Error bounds on the C4–C5 π bond order in p-quinone methide

p-Quinone methide, C₇H₆O, is the planar ring C(O)–CH–CH–C(CH₂)–CH–CH, numbered 1 to 6 in that order, with O7 on C1 and C8 on C4. The ring atoms lie on a circle in the yz plane, with z pointing from its centre to C1 and numbers increasing from +z towards +y, and outside bonds are radial (120° angles within substituents). Its bonds, and their symmetric copies, are C1–C2 = 1.48, C2–C3 = 1.36, C3–C4 = 1.46, C1–O7 = 1.23, C4–C8 = 1.36 and C–H = 1.09 Å. Ĥ is the Coulomb Hamiltonian of 8 π electrons (48 more are frozen) in 8 orbitals: π₁² π₂² π₃² π₄² of Hartree–Fock (RHF) in cc-pVDZ, and the 4 virtual π combinations closest to the STO-3G space. Its rounded integrals define a finite-basis problem, not the continuum one. Energies are in mEh, with totals counted from E(RHF) = −343.420 Eh. The Fock levels are π₁ −551 (29% on C1), π₂ −477 (29% on C4), π₃ −381, π₄ −328 (31% on C8), π₅ 109 (29% on C8), π₆ 250, π₇ 301 (30% on C1) and π₈ 452. Percentages are uncertified weights of orbitals on atoms and, below, of vectors in excitations i → a of the RHF determinant (only the largest are listed).

ψ is the lowest of 924 ¹A₁ states (in C₂v), and A is the C4–C5 π bond order, ½(u†v + v†u) summed over spin, for their atomic p_x orbitals u and v, averaged over its C₂v images. Operators are projected on these states. Atomic orbitals are the valence STO-3G functions, projected on the active orbitals and Löwdin-orthogonalized. Enclose ⟨A⟩ in ψ from the means E, a and standard deviations σ, Δ of Ĥ, A in trial states φ: the normalized Møller–Plesset wavefunctions through a given order. A sharp floor under the second level may be used. Bounds are rounded outwards. Widths are taken from the printed bounds; other table entries, intermediate steps and diagnostics use unrounded values.

As an exception, ratios quoted in the text come from the printed numbers. Bounds on sin θ are rounded up, and the worst-case cos θ down.

The one-electron matrix of A has the rounded eigenvalues −0.354, 0 (×6), 0.354. Filling the unrounded ones from either end with 4 pairs gives A₋ = −0.71 ≤ A ≤ A₊ = 0.71. Shell by shell, RHF gives 2×0.0739 (π₁) + 2×0.1667 (π₂) − 2×0.0807 (π₄) ≈ 0.320. The determinant's Δ² = 2×0.128² (π₂ → π₅) + 2×0.114² (π₄ → π₈) + 2×0.0875² (π₄ → π₇) + 2×0.0781² (π₁ → π₅) + 2×0.0493² (π₁ → π₇) + 2×0.0392² (π₂ → π₇) + … ≈ 0.315², and its σ² = 279² is 7.8% π₃² → π₆², 7.4% π₂ π₄ → π₅ π₇ and 6.1% π₄² → π₅². The second ¹A₁ level (28% π₄² → π₅²), rounded down, is β = 178. A verified Cholesky factorization of Ĥ − β plus a rank-one term proves that only ψ lies below it (this step needs the whole matrix, and is not timed below).

Write ψ = φ cos θ + χ sin θ, with χ ⊥ φ. Any admixture of levels above β adds to the spread of φ's energy, so (Temple, Eckart) tan θ ≤ σ/(β − E), which for order 1 is 128.1/(178 + 79.5): at worst, sin θ = 0.446 and cos θ = 0.8950. If B ⪰ 0 has mean b in φ, Cauchy–Schwarz gives ⟨B⟩ ≥ ⟨ψ|B|φ⟩²/b ≥ (b cos θ − Δ sin θ)²/b for a positive bracket (Weinhold). Here a = 0.318 and Δ = 0.3197. For B = A + 0.71 the bracket is 1.028×0.8950 − 0.3197×0.446 = 0.777, so ⟨A⟩ ≥ −0.71 + 0.777²/1.028 ≈ −0.13. For B = 0.71 − A the bracket is 0.392×0.8950 − 0.3197×0.446 = 0.208, so ⟨A⟩ ≤ 0.71 − 0.208²/0.392 ≈ 0.60.

The same steps for each trial state, with the milliseconds taken to find it, give:
φ | dimension | ms | E | σ | a | Δ | sin θ ≤ | lower | upper
RHF | 1 | <0.1 | 0.0 | 279 | 0.320 | 0.315 | 0.844 | −0.63 | A₊
order 1 | 87 | 0.7 | −79.5 | 128 | 0.318 | 0.320 | 0.446 | −0.13 | 0.60
order 2 | 625 | 1 | −96.2 | 72.0 | 0.314 | 0.326 | 0.255 | 0.09 | 0.49
order 3 | 913 | 1 | −101.0 | 43.2 | 0.311 | 0.331 | 0.154 | 0.18 | 0.42
order 4 | 924 | 2 | −102.5 | 26.0 | 0.310 | 0.334 | 0.0922 | 0.24 | 0.38
order 6 | 924 | 2 | −103.2 | 8.83 | 0.309 | 0.337 | 0.0314 | 0.287 | 0.331
order 8 | 924 | 3 | −103.3 | 2.79 | 0.310 | 0.338 | 0.00992 | 0.303 | 0.317

The RHF value, 0.3198, is first excluded by order 8, and that proves that correlation in this space lowers ⟨A⟩ by 0.002 to 0.017. The width at order 8 is 152% of 0.00919, the distance from RHF's 0.31977 to the uncertified true 0.31058.

Diagonalization (uncertified) gives E₀ = −103.29 and ⟨A⟩ = 0.3106, and locates the slack. For some of the trial states, the table compares the bound on sin θ that an exact E₀ would allow with the true value, and then shows what the error χ is made of and how much it changes ⟨A⟩:
φ | E − E₀ | Eckart's √((E − E₀)/(β − E₀)) | true sin θ | χ | unsigned cosine of χ and (A − a)φ | linear term, sin 2θ ⟨χ, Aφ⟩ | ⟨A⟩ − a
order 1 | 24 | 0.30 | 0.20 | 67% doubles | 0.060 | −0.0075 | −0.0074
order 2 | 7.1 | 0.16 | 0.11 | 50% doubles | 0.053 | −0.0038 | −0.0035
order 3 | 2.3 | 0.091 | 0.062 | 43% doubles | 0.012 | −0.00049 | −0.00040
order 4 | 0.76 | 0.052 | 0.034 | 40% doubles | 0.042 | 0.00096 | 0.00099
order 6 | 0.080 | 0.017 | 0.011 | 40% doubles | 0.17 | 0.0013 | 0.0013

At order 2, the bound on sin θ is 2.3 times the truth: it allows for an error only 281 above E₀, while the root-mean-square excitation is 654. For order 2, (A − a)φ is 89% singles and χ mainly doubles, and taking the two as parallel overstates the linear term 19-fold.

With order 8's sin θ ≤ 0.00992, the same quantity at some other places (* averaged over equivalent places) is bounded too:
place | range | RHF | a | Δ | lower | upper
C1–C2* | [−0.71, 0.71] | 0.302 | 0.285 | 0.338 | 0.278 | 0.292
C2–C3* | [−1, 1] | 0.905 | 0.846 | 0.280 | 0.840 | 0.852
C1–O7 | [−1, 1] | 0.85 | 0.819 | 0.399 | 0.810 | 0.827
C4–C8 | [−1, 1] | 0.89 | 0.827 | 0.412 | 0.818 | 0.836

This proves the order C1–C2 < C4–C5 < {C1–O7, C4–C8} < C2–C3.